Sums of squares for the XX ladder

Each cell n ∈ ℤ has two spins ½, with Pauli matrices (Xₙ, Yₙ, Zₙ) and (X′ₙ, Y′ₙ, Z′ₙ), and

H = Σₙ [XₙXₙ₊₁ + YₙYₙ₊₁ + X′ₙX′ₙ₊₁ + Y′ₙY′ₙ₊₁ + 0.75 (XₙX′ₙ + YₙY′ₙ)].

Bound the ground-state energy per cell, e, by writing H as a constant plus squares.

Bounds are rounded outwards (lower ones down, upper ones up). Gaps come from the printed numbers.

Term by term, e ≥ −5.5. Anticommuting terms do better: (Y₁Y₂ + 0.75X₁X′₁)² = 1.5625, (X₁X₂ + 0.75Y₁Y′₁)² = 1.5625 and (X′₁X′₂ + Y′₂Y′₃)² = 2, so e ≥ −1.25 − 1.25 − √2 ≥ −3.915.

A square A†A has a nonnegative mean, and a Pauli string's lies in [−1, 1]. Write ≃ for equality once summed over translates.
A = 9 + 4Z′₁Z₂ + 5Z₂Z′₂ + 6X₁X₂ + 6Y₂Y₃ has A†A = 194 + 72Z′₁Z₂ + 90Z₂Z′₂ + 108X₁X₂ + 40Z′₁Z′₂ + 108Y₂Y₃ ≃ 194 + 90Z₁Z′₁ + 72Z′₁Z₂ + 108X₁X₂ + 108Y₁Y₂ + 40Z′₁Z′₂.
B = 6 − 5Z′₁Z₂ + 5X₂X′₂ + 5Y₂Y′₂ − 7Z₂Z′₂ + 3Z′₁Z′₂ has B†B = 169 − 102Z′₁Z₂ + 130X₂X′₂ + 130Y₂Y′₂ − 164Z₂Z′₂ + 106Z′₁Z′₂ ≃ 169 + 130X₁X′₁ + 130Y₁Y′₁ − 164Z₁Z′₁ − 102Z′₁Z₂ + 106Z′₁Z′₂.
C = 6 + Z₂Z′₂ + 6X′₁X′₂ + 5Y′₁Y′₂ − 5Z′₁Z′₂ has C†C = 123 − 10Z′₁Z₂ + 12Z₂Z′₂ + 122X′₁X′₂ + 120Y′₁Y′₂ − 120Z′₁Z′₂ ≃ 123 + 12Z₁Z′₁ − 10Z′₁Z₂ + 122X′₁X′₂ + 120Y′₁Y′₂ − 120Z′₁Z′₂.
D = Z′₁Z₂ + Z₂Z′₂ − X′₁X′₂ − Y′₁Y′₂ + 2Z′₁Z′₂ has D†D = 8 + 4Z′₁Z₂ + 4Z₂Z′₂ + 4X′₁X′₂ + 4Y′₁Y′₂ ≃ 8 + 4Z₁Z′₁ + 4Z′₁Z₂ + 4X′₁X′₂ + 4Y′₁Y′₂.
The summand of H is then ≃ 0.00926 A†A + 0.00576 B†B + 0.0082 C†C + 0.001 D†D − 3.78648 + 0.0012 X₁X′₁ + 0.0012 Y₁Y′₁ + 0.00884 Z₁Z′₁ − 0.0012 Z′₁Z₂ − 0.00008 X₁X₂ − 0.00008 Y₁Y₂ − 0.0044 X′₁X′₂ + 0.012 Y′₁Y′₂ + 0.00304 Z′₁Z′₂, so e ≥ −3.81852, after subtracting the sizes of the leftover strings.

Matrix-product states of bond dimension χ give e ≤ −3.016 (χ = 2), −3.173 (χ = 4), −3.188 (χ = 8), −3.191 (χ = 16) and −3.192 (χ = 32). From its unrounded means, the best has ⟨A†A⟩ = 36.03, ⟨B†B⟩ = 30.6, ⟨C†C⟩ = 11 and ⟨D†D⟩ = 2.4. With their weights these contribute 0.334 + 0.176 + 0.090 + 0.002 = 0.602 to its excess of about 0.627 over −3.81852, and the leftover strings the rest. The best product state found has −2.750, which puts the correlation energy at about 0.442. Gaps to −3.192 below are fractions of that.

A semidefinite program finds the best squares built from all strings, of limited length, in a window of sites (ordered 1, 1′, 2, …), with leftover terms of H bounded by their size:

most factors | most sites spanned | window | strings | e ≥ | gap | time
1 | 1 | 4 | 13 | −5.5 | 522% | 0.02 s
1 | 1 | 12 | 37 | −5.5 | 522% | 0.03 s
2 | 2 | 4 | 40 | −4.27201 | 244% | 0.02 s
2 | 2 | 10 | 112 | −4.180 | 224% | 0.07 s
2 | 3 | 6 | 100 | −3.477 | 64% | 0.07 s
3 | 3 | 4 | 112 | −4.27201 | 244% | 0.04 s
3 | 3 | 6 | 208 | −3.442 | 57% | 0.2 s
2 | 3 | 10 | 184 | −3.350 | 36% | 0.5 s
3 | 3 | 8 | 304 | −3.353 | 36% | 2 s
3 | 4 | 6 | 397 | −3.437 | 55% | 0.9 s
4 | 4 | 6 | 640 | −3.437 | 55% | 3 s

So −3.350 ≤ e ≤ −3.192. The lower bound comes from the row (2, 3, 10), by a separate certificate that is not printed.

uncertified mean | best row's optimum | trial state
XₙXₙ₊₁ | −0.626 | −0.617
YₙYₙ₊₁ | −0.626 | −0.560
X′ₙX′ₙ₊₁ | −0.626 | −0.617
Y′ₙY′ₙ₊₁ | −0.626 | −0.560
XₙX′ₙ | −0.564 | −0.588
YₙY′ₙ | −0.564 | −0.529
ZₙZ′ₙ | −0.241 | −0.205
Z′ₙZₙ₊₁ | −0.001 | −0.020
Z′ₙZ′ₙ₊₁ | −0.330 | −0.273